The mixture A₅B₄C in a three-dimensional trap, with Gaussian forces

Five bosons A of mass 1, four bosons B of mass 1 and one particle C of mass 3 move in ℝ³, each with p²/2m + ½mx² (ħ = ω = 1). A pair at distance r has V = 0.2 exp(−r²) for AA, V = 0.2 exp(−r²) for AB, V = 0.4 exp(−r²) for AC, V = 0 for BB and V = 0.4 exp(−r²) for BC. E is the ground-state energy.

Bounds, including those on the pairs' levels, are rounded outwards (lower ones down, upper ones up); a tiny safety margin can shift even round values. The gap and percentages come from the printed numbers.

The total mass is 5 + 4 + 3 = 12. Post's identity makes H − 3/2 a sum of pair terms ½wp² + ½kr² + V, with k = mm′/12 and w = (m + m′)²/(12mm′). Bazley's projection certifies their levels.
pair | number | k | w | √(wk) | first order | level ≥
AA | 10 | 1/12 | 1/3 | 0.16667 | 0.2500 + 0.0385 | 0.2844
AB | 20 | 1/12 | 1/3 | 0.16667 | 0.2500 + 0.0385 | 0.2844
AC | 5 | 1/4 | 4/9 | 0.3333 | 0.5000 + 0.1122 | 0.6008
BB | 6 | 1/12 | 1/3 | 0.166667 | 0.2500 + 0 | 0.2499
BC | 4 | 1/4 | 4/9 | 0.3333 | 0.5000 + 0.1122 | 0.6008
So E ≥ 1.5 + 10 × 0.2844 + 20 × 0.2844 + 5 × 0.6008 + 6 × 0.2499 + 4 × 0.6008 = 16.9386.

The internal kinetic energy of A₅ and B₄ can be reshared, since any normalized mix of pᵢ − P/N, pⱼ − P′/N′ and two species' relative momentum is conjugate to r, with P and P′ their total momenta. A share s from N bosons of total mass M gives like pairs w = 4s/M, and n unlike pairs √w = Σ√(s(N − 1)²/Mn) + √((M + M′)²/12MM′n). A gives 0.43 (was 5/12) to AA, 0.34 (was 1/3) to AB and 0.23 (was 1/4) to AC; B gives 0.39 (was 5/12) to AB, 0.4 (was 1/3) to BB and 0.21 (was 1/4) to BC (0.24 s to optimize).
pair | w, rounded down | √(wk) | first order | level ≥
AA | 0.43 × 4/5 ≥ 0.34400 | 0.1693 | 0.2540 + 0.0379 | 0.2879
AB | [√(0.34 × 4/25) + √(0.39 × 9/80) + √(27/1600)]² ≥ 0.32787 | 0.165295 | 0.2479 + 0.0388 | 0.2826
AC | [√(0.23 × 16/25) + √(16/225)]² ≥ 0.42293 | 0.325165 | 0.4877 + 0.1146 | 0.5904
BB | 0.4 × 1 ≥ 0.40000 | 0.18257 | 0.2739 + 0 | 0.2738
BC | [√(0.21 × 9/16) + √(49/576)]² ≥ 0.40368 | 0.31768 | 0.4765 + 0.1169 | 0.5810
Now E ≥ 1.5 + 10 × 0.2879 + 20 × 0.2826 + 5 × 0.5904 + 6 × 0.2738 + 4 × 0.5810 = 16.9498.

From above take exp(−½Σar²), with a = 0.073 for AA, 0.072 for AB, 0.21 for AC, 0.084 for BB and 0.21 for BC. A pair has ⟨r²⟩ = (3/2)R and ⟨exp(−r²)⟩ = (1 + R)^(−3/2), where R is its resistance in a network of conductances a. Modes within A have stiffness 5 × 0.073 + 4 × 0.072 + 1 × 0.21 = 0.863 and within B have stiffness 5 × 0.072 + 4 × 0.084 + 1 × 0.21 = 0.906. Energies are rounded up.
pair | R | (3/4)a(1/m + 1/m′) | (3/4)kR | ⟨V⟩ | all such pairs
AA | 2/0.863 ≈ 2.3175 | 0.10950 | 0.14485 | 0.03310 | 2.87450
AB | (4/5)/0.863 + (3/4)/0.906 + 1/1.9067 ≈ 2.2793 | 0.10800 | 0.14246 | 0.03368 | 5.68280
AC | (4/5)/0.863 + 1/1.5805 ≈ 1.5597 | 0.21000 | 0.29245 | 0.09768 | 3.00065
BB | 2/0.906 ≈ 2.2075 | 0.12600 | 0.13797 | 0 | 1.58382
BC | (3/4)/0.906 + 1/1.4472 ≈ 1.5188 | 0.21000 | 0.28478 | 0.10007 | 2.37940
With the centre of mass, E ≤ 17.0212.

So 16.9498 ≤ E ≤ 17.0212. The gap 0.0714 is 3.8% of the trial state's Σ|⟨V⟩| = 1.89, and resharing closed 14% of Post's. Gaussians of the unrounded widths overshoot the reshared levels by totals of 0.0138 for AA, 0.0285 for AB, 0.0155 for AC, 0.0004 for BB and 0.0128 for BC, leaving 0.0004 for the trial state's extra kinetic energy and rounding.

Changing only AB gives:
V for AB | A's share to AB | Post | reshared | upper
−0.2 exp(−r²) | 0.48 | 15.390 | 15.498 | 15.582
0.1 exp(−r²) | 0.37 | 16.614 | 16.627 | 16.680
0.4 exp(−r²) | 0.29 | 17.490 | 17.515 | 17.673